SiF₃ torsion in trifluoro(vinyl)silane: the A–E splitting

The SiF₃ group of trifluoro(vinyl)silane (SMILES C=C[Si](F)(F)F) turns about its Si–C bond. In cm⁻¹, on 2π-periodic functions,

H = −1.36 d²/dφ² + V, V = 442(1 − cos 3φ)/2 + 9(1 − cos 6φ)/2.

V was fitted to MP2/def2-TZVP energies along a relaxed scan, and F = 1.36 comes from the reduced moment of inertia; the rounded numbers define H.

H mixes the waves exp(imφ) only within a class of m modulo 3. Let E_A and E_E be the lowest levels for m ≡ 0 and m ≡ 1, and bound δ = E_E − E_A. All claims are about this model, not about experiment.

Bounds, including derived ones, are rounded outwards (lower ones down, upper ones up). Widths, ratios and the difference of two Ritz values come from the printed numbers.

With c = cos 3φ, V = 230 − 221c − 9c² ≥ 0. The positive function exp(bc) has local energy Hψ/ψ = V + 12.24(bc − b²(1 − c²)). At b = 3 that is 119.84 − 184.28c + 101.16c², least at c = 0.911, so by Barta's inequality both levels are at least 35.91.

In plane waves the diagonal is 1.36m² + 225.5, and m is coupled to m ± 3 by −110.5 and to m ± 6 by −2.25. For E_E keep the 7 waves m = −8, −5, −2, 1, 4, 7, 10, whose diagonal entries are 312.54, 259.5, 230.94, 226.86, 247.26, 292.14, 361.5. The lowest eigenvector of this block is about (0.144, 0.345, 0.535, 0.574, 0.432, 0.229, 0.081), and gives E_E ≤ 38.59.

Since V ≥ 0 and E_E ≤ 38.6, on the omitted waves H − E_E is at least the diagonal matrix 1.36m² − 38.6, which is 125.96 at m = −11, 191.24 at m = 13, 227.96 at m = −14 and 309.56 at m = 16, and larger beyond. Eliminating them (a Schur complement) therefore takes at most Σₘ H_am H_mb/(1.36m² − 38.6) from the block, as a matrix in a and b. The corners lose 110.5²/125.96 + 2.25²/227.96 = 96.960 at m = −8 and 110.5²/191.24 + 2.25²/309.56 = 63.864 at m = 10; the off-diagonal entries beside them lose 1.97 and 1.30, and the diagonal loses 0.0402 at m = −5 and 0.0265 at m = 7. With 34.26 subtracted from its diagonal, the lowered block has the positive pivots 181.3, 155.4, 116.1, 84.29, 62.34, 51.13, 0.59. So E_E ≥ 34.26.

Keeping more waves of least |m| in each class gives (fewer than 3 do not bound δ, and are left out):

waves | E_A | E_E | δ | width/final δ | time
3 | ≤ 74.2 | ≤ 75.4 | no bound | – | 3 ms
5 | [−9, 45] | [−85, 46] | [−130, 55] | 7.7×10⁹ | 20 ms
7 | [35.45, 38.35] | [34.26, 38.59] | [−4.1, 3.2] | 3.1×10⁸ | 30 ms
9 | [37.21, 37.39] | [37.16, 37.43] | [−0.23, 0.22] | 1.9×10⁷ | 50 ms
11 | [37.2935, 37.3008] | [37.291, 37.304] | [−0.010, 0.011] | 880000 | 60 ms
13 | [37.29601, 37.29622] | [37.29595, 37.29634] | [−0.00027, 0.00033] | 25000 | 90 ms
15 | [37.2960671, 37.2960713] | [37.2960661, 37.2960745] | [−6×10⁻⁶, 8×10⁻⁶] | 590 | 100 ms
17 | [37.296068080, 37.296068137] | [37.29606808, 37.29606822] | [−0.6×10⁻⁷, 1.4×10⁻⁷] | 8.4 | 100 ms
19 | [37.29606809071, 37.29606809129] | [37.2960681144, 37.2960681160] | [2.31×10⁻⁸, 2.53×10⁻⁸] | 0.092 | 200 ms
21 | [37.2960680908045, 37.2960680908089] | [37.296068114730, 37.296068114743] | [2.3921×10⁻⁸, 2.3939×10⁻⁸] | 0.00075 | 200 ms
23 | [37.29606809080510, 37.29606809080514] | [37.29606811473218, 37.29606811473226] | [2.392704×10⁻⁸, 2.392716×10⁻⁸] | 5.0×10⁻⁶ | 300 ms

With 3 waves the omitted floor, 48.96 at |m| = 6, is not above the rounded upper bound 74.2, so E_A has no Schur bound. Barta's bound misses E_A by 1.4, or 5.9×10⁷ times δ, and the Schur bound overtakes it with 9 waves. The two levels' brackets separate with 19 waves. The difference of two Ritz values is no bound: with 17 waves it is 8.3×10⁻⁸. For trifluoro(vinyl)silane the splitting is 717.31 to 717.32 Hz, 1.76×10⁻⁸ of the free rotor's value 1.36 cm⁻¹.

Changing one thing at a time:

change | waves | E_A | δ | lower end/2.392704×10⁻⁸
cos 6φ term dropped | 21 | [35.994, 35.995] | [3.02311×10⁻⁸, 3.02339×10⁻⁸] | 1.26
coefficient 442 lowered to 380 | 21 | [34.703, 34.704] | [1.210×10⁻⁷, 1.211×10⁻⁷] | 5.06
coefficient 442 raised to 510 | 25 | [39.947, 39.948] | [4.540×10⁻⁹, 4.541×10⁻⁹] | 0.190

Without the term in cos 6φ H is Mathieu's operator with q = 442/12.24 ≈ 36.1111. The deep-well formula 73.44·√(2/π)·q^(3/4)·exp(−4√q) gives 3.140×10⁻⁸, which is 1.04 times the certified 3.02311×10⁻⁸.

Gaps and ratios use the printed bounds unless stated. Intermediate decimals and uncertified values are each rounded from full precision. The final splitting is the row with 23 waves.